Weighted clusters for the spin-1/2 ring-exchange model on the J₁–J₂ diamond lattice, J = (1, 0.3), K = 0.3

Spins 1/2 sit on the infinite J₁–J₂ diamond lattice. Its 3D cell has two sites (A1, A2), and A2(1,0,0) is A2 shifted by (1,0,0) cells. Each cell's 16 bonds form two symmetry classes:
class 1, J₁ = 1: A1–A2, A1–A2(1,0,0), A1–A2(0,1,0), A1–A2(0,0,−1) (first neighbours, making a connected net)
class 2, J₂ = 0.3: A1–A1(1,0,0), A1–A1(0,1,0), A1–A1(0,0,1), A1–A1(1,−1,0), A1–A1(1,0,1), A1–A1(0,1,1), A2–A2(1,0,0), A2–A2(0,1,0), A2–A2(0,0,1), A2–A2(1,−1,0), A2–A2(1,0,1), A2–A2(0,1,1) (second neighbours, making separate nets)
H = Σ J Sᵢ·Sⱼ + K Σ R counts each bond once, with K = 0.3 and ħ = 1. Each cell has a term R on the rings A1–A1(1,−1,0)–A1(1,0,0)–A1(1,0,1), A1–A1(1,−1,0)–A1(1,0,1)–A1(1,0,0), A1–A1(1,0,0)–A1(1,−1,0)–A1(1,0,1), A2–A2(0,0,1)–A2(0,1,1)–A2(1,0,1), A2–A2(0,0,1)–A2(1,0,1)–A2(0,1,1) and A2–A2(0,1,1)–A2(0,0,1)–A2(1,0,1). It is the cyclic permutation of the four spins plus its inverse. Bound the ground-state energy per site, e.

Bounds are rounded outwards (lower ones down, upper ones up). Unless stated otherwise, gaps and percentages come from the printed numbers.

Let c₁, c₂ be the means of ⟨S·S⟩ over each class and r that of ⟨R⟩ over the rings. Then e = 2c₁ + 1.8 c₂ + 0.9 r. One bond has S·S = −3/4, 1/4 at total spin 0, 1, with levels −0.75, 0.25 in class 1; −0.225, 0.075 in class 2. R lies between −2 and 2. Term by term, e ≥ −2 × 0.75 − 6 × 0.225 − 3 × 0.6 = −4.6500.

Any state bounds e from above. These repeat a unit along the given cell vectors, perhaps with commuting or disjoint gates on top, so that interval arithmetic can evaluate them on the infinite lattice.
optimized unit | repeated by | e ≤
14 unentangled spins | (1,2,1) (1,0,2) (1,−1,−1) | −0.3677
one 16-site cluster | (2,−1,0) (1,0,2) (0,2,0) | −0.4535
one 16-site and one 8-site cluster joined by six 4-site gates | (2,−1,1) (1,2,1) (1,−1,−2) | −0.4854

For Anderson's cluster bound, spread one cell's total couplings, 4 for c₁, 3.6 for c₂ and 1.8 for r, over the matching terms in a cluster, to make an operator W. Averaged over its symmetry copies, ⟨W⟩ = 2e in the ground state, so e ≥ λ/2 for its lowest eigenvalue λ. The weights can be tuned, and other terms added with weights that cancel over equivalent places, since neither changes that average. These are six of 49 clusters tried with tuned weights, each the best trade-off of bound and simplicity in its size range, except V, picked as a weaker contrast:
I, a class-2 tetrahedron with three of its 37 neighbours: A1, A1(1,0,0), A1(1,−1,0), A1(1,0,1), A2(1,0,0), A2(0,1,0), A2(0,0,−1)
II, a triangle with six of its 30 neighbours: A1, A2, A1(0,0,1), A2(0,0,1), A2(0,0,−1), A2(1,0,0), A2(0,1,0), A2(1,0,1), A2(0,1,1)
III, a triangle with eight of its 30 neighbours: A1, A2, A1(0,0,1), A1(−1,0,0), A1(0,−1,0), A2(0,0,1), A2(0,0,−1), A2(1,0,0), A2(0,1,0), A2(1,0,1), A2(0,1,1)
IV, A1 with twelve of its 16 neighbours: A1, A2(1,0,0), A2(0,1,0), A2(0,0,−1), A1(1,0,0), A1(0,1,0), A1(0,0,−1), A1(1,−1,0), A1(−1,1,0), A1(1,0,1), A1(−1,0,−1), A1(0,1,1), A1(0,−1,−1)
V, a tetrahedron with nine of its 34 neighbours: A1, A2, A1(0,−1,0), A1(0,0,1), A2(1,0,0), A2(1,−1,0), A2(1,0,1), A1(1,−1,0), A1(1,0,1), A1(1,−1,1), A2(−1,0,0), A2(−1,1,0), A2(−1,0,−1)
VI, A1 with 13 of its 16 neighbours: A1, A2, A2(1,0,0), A2(0,1,0), A2(0,0,−1), A1(1,0,0), A1(0,1,0), A1(0,0,−1), A1(1,−1,0), A1(−1,1,0), A1(1,0,1), A1(−1,0,−1), A1(0,1,1), A1(0,−1,−1)

The table has certified lower bounds on e, with the number of free weights in brackets. The gap is from a row's best bound to the best trial state's energy, relative to 0.7104, that state's depth below the infinite-temperature energy 0.225.
cluster | sites | bonds by class | equal weights | tuned weights | added pair terms | added four-site terms | gap | seconds
I | 7 | 6+9 | −1.1988 | −1.1714 (8) | −1.1714 (9) | −1.0980 (40) | 86% | 0.1
II | 9 | 8+15 | −1.2198 | −1.1145 (7) | none free | −1.0989 (27) | 86% | 0.2
III | 11 | 10+20 | −1.1263 | −1.0379 (11) | −1.0367 (14) | −0.9610 (112) | 67% | 7
IV | 13 | 12+27 | −1.1663 | −0.9939 (8) | −0.9939 (10) | −0.9394 (125) | 64% | 26
V | 13 | 12+24 | −1.2542 | −1.1820 (8) | −1.1567 (11) | −1.0996 (109) | 86% | 16
VI | 14 | 13+30 | −1.0838 | −0.9760 (11) | −0.9665 (15) | not run | 68% | 7
On IV, tuned weights close 25% of the gap from −1.1663, added pair terms none and added four-site terms 8.0%. The 11 sites of III beat the 13 of V by 0.1386.

Number the sites of VI from 1 to 14. Each row's terms share its weight evenly.
for | terms | equal weight | mean in a ground state of that W | tuned weight
c₁ | 1–2 | 4/13 | −0.206 | 0.602
c₁ | 1–3, 1–4, 1–5 | 12/13 | −0.044 | 2.626
c₁ | 3–6, 4–7, 5–8 | 12/13 | −0.468 | 0.257
c₁ | 3–9, 3–11, 4–10, 4–13, 5–12, 5–14 | 24/13 | −0.124 | 0.515
c₂ | 1–6, 1–7, 1–8 | 0.36 | −0.030 | 1.313
c₂ | 1–9, 1–10, 1–11, 1–12, 1–13, 1–14 | 0.72 | −0.124 | 2.624
c₂ | 2–3, 2–4, 2–5 | 0.36 | −0.047 | −0.299
c₂ | 3–4, 3–5, 4–5 | 0.36 | −0.145 | −0.172
c₂ | 6–7, 6–8, 7–8 | 0.36 | −0.151 | 0
c₂ | 6–9, 6–11, 7–10, 7–13, 8–12, 8–14 | 0.72 | 0.026 | 0.089
c₂ | 9–11, 10–13, 12–14 | 0.36 | −0.328 | 0.045
c₂ | 9–14, 10–12, 11–13 | 0.36 | −0.186 | 0
r | 1–6–9–11, 1–9–6–11, 1–9–11–6, 10–1–7–13, 10–1–13–7, 10–7–1–13, 12–8–14–1, 12–14–1–8, 12–14–8–1 | 1.35 | −0.586 | 1.622
r | 5–2–3–4, 5–2–4–3, 5–4–2–3 | 0.45 | −0.489 | 0.178
Equal weights let c₁ be −0.468 on 3–6 but −0.044 on the equivalent 1–3. Tuning gives these two terms the weights 0.086 and 0.88, and both means become −0.147 in a mixture of the tuned W's lowest states. For total Sᶻ = 1, 2, 3, 4, 5, W's lowest levels are −1.9521, −1.9521, −1.9521, −1.9344, −1.9211, and no other sector goes below the least of them. With these rounded weights, interval Cholesky factorization proves W ≥ −1.9521, so e ≥ −0.9761. The table's −0.9760 comes from a separate certificate, with the weights tuned to seven decimals.

That optimum still tells apart operators that the lattice makes equivalent. Added terms equalize the sets (a) and (b) in turn, each the best of up to four tried, using three of the four further free weights.
set | added terms | mean just before its turn | weight
(a) | S·S on 2–9, 2–10, 2–11, 2–12, 2–13, 2–14 | 0.013 | −0.399
(a) | S·S on 3–7, 3–8, 4–6, 4–8, 5–6, 5–7 | 0.067 | 0.2
(a) | S·S on 3–13, 3–14, 4–11, 4–12, 5–9, 5–10 | 0.065 | 0.199
(b) | S·S on 2–6, 2–7, 2–8 | 0.010 | −0.2
(b) | S·S on 3–10, 3–12, 4–9, 4–14, 5–11, 5–13 | 0.071 | 0.2
The 14 earlier weights are now 0.629, 2.359, 0.336, 0.676, 1.159, 2.323, −0.047, 0.049, 0, 0.077, 0.039, 0, 1.591, 0.209. With this rounding, W ≥ −1.9331, so e ≥ −0.9666, a gain of 0.0095. With unrounded weights, the two steps bring 69% and 31% of the gain. The table's −0.9665 comes from a separate certificate, with all 15 free weights tuned to seven decimals.

The best lower bound is the table's entry for IV with added four-site terms, whose certificate isn't printed. So −0.9394 ≤ e ≤ −0.4854, which is 0.1177 to 0.5717 below the unentangled state's −0.3677.
uncertified mean | optimum of cluster IV | best trial state | difference × coefficient in e
c₁ | −0.1434 | −0.1013 | 0.0842
c₂ | −0.0834 | −0.0659 | 0.0315
r | −0.5585 | −0.1824 | 0.3385
The last column adds up to 0.4542, which differs from cluster IV's gap of 0.4540 owing to rounding.

Retuning cluster IV, without added terms, at other values of K gives these bounds, beside its uncertified means:
K | e ≥ | c₁ | c₂ | r
−0.3 | −1.9754 | −0.32 | 0.25 | 1.97
−0.1 | −0.8235 | −0.34 | 0.22 | 1.78
0.1 | −0.6670 | −0.20 | −0.07 | −0.49
0.5 | −1.3624 | −0.14 | −0.08 | −0.63
0.7 | −1.7418 | −0.13 | −0.08 | −0.64
1.1 | −2.5124 | −0.12 | −0.08 | −0.65
Used as a trial state at another K, the original ground state has energy e + (3r)(K − 0.3), which can't be below that row's bound. Since e ≤ −0.4854, K = 1.1 gives r ≥ (−2.5124 + 0.4854)/2.4 ≥ −0.845 and K = −0.1 gives r ≤ (−0.8235 + 0.4854)/(−1.2) ≤ 0.282.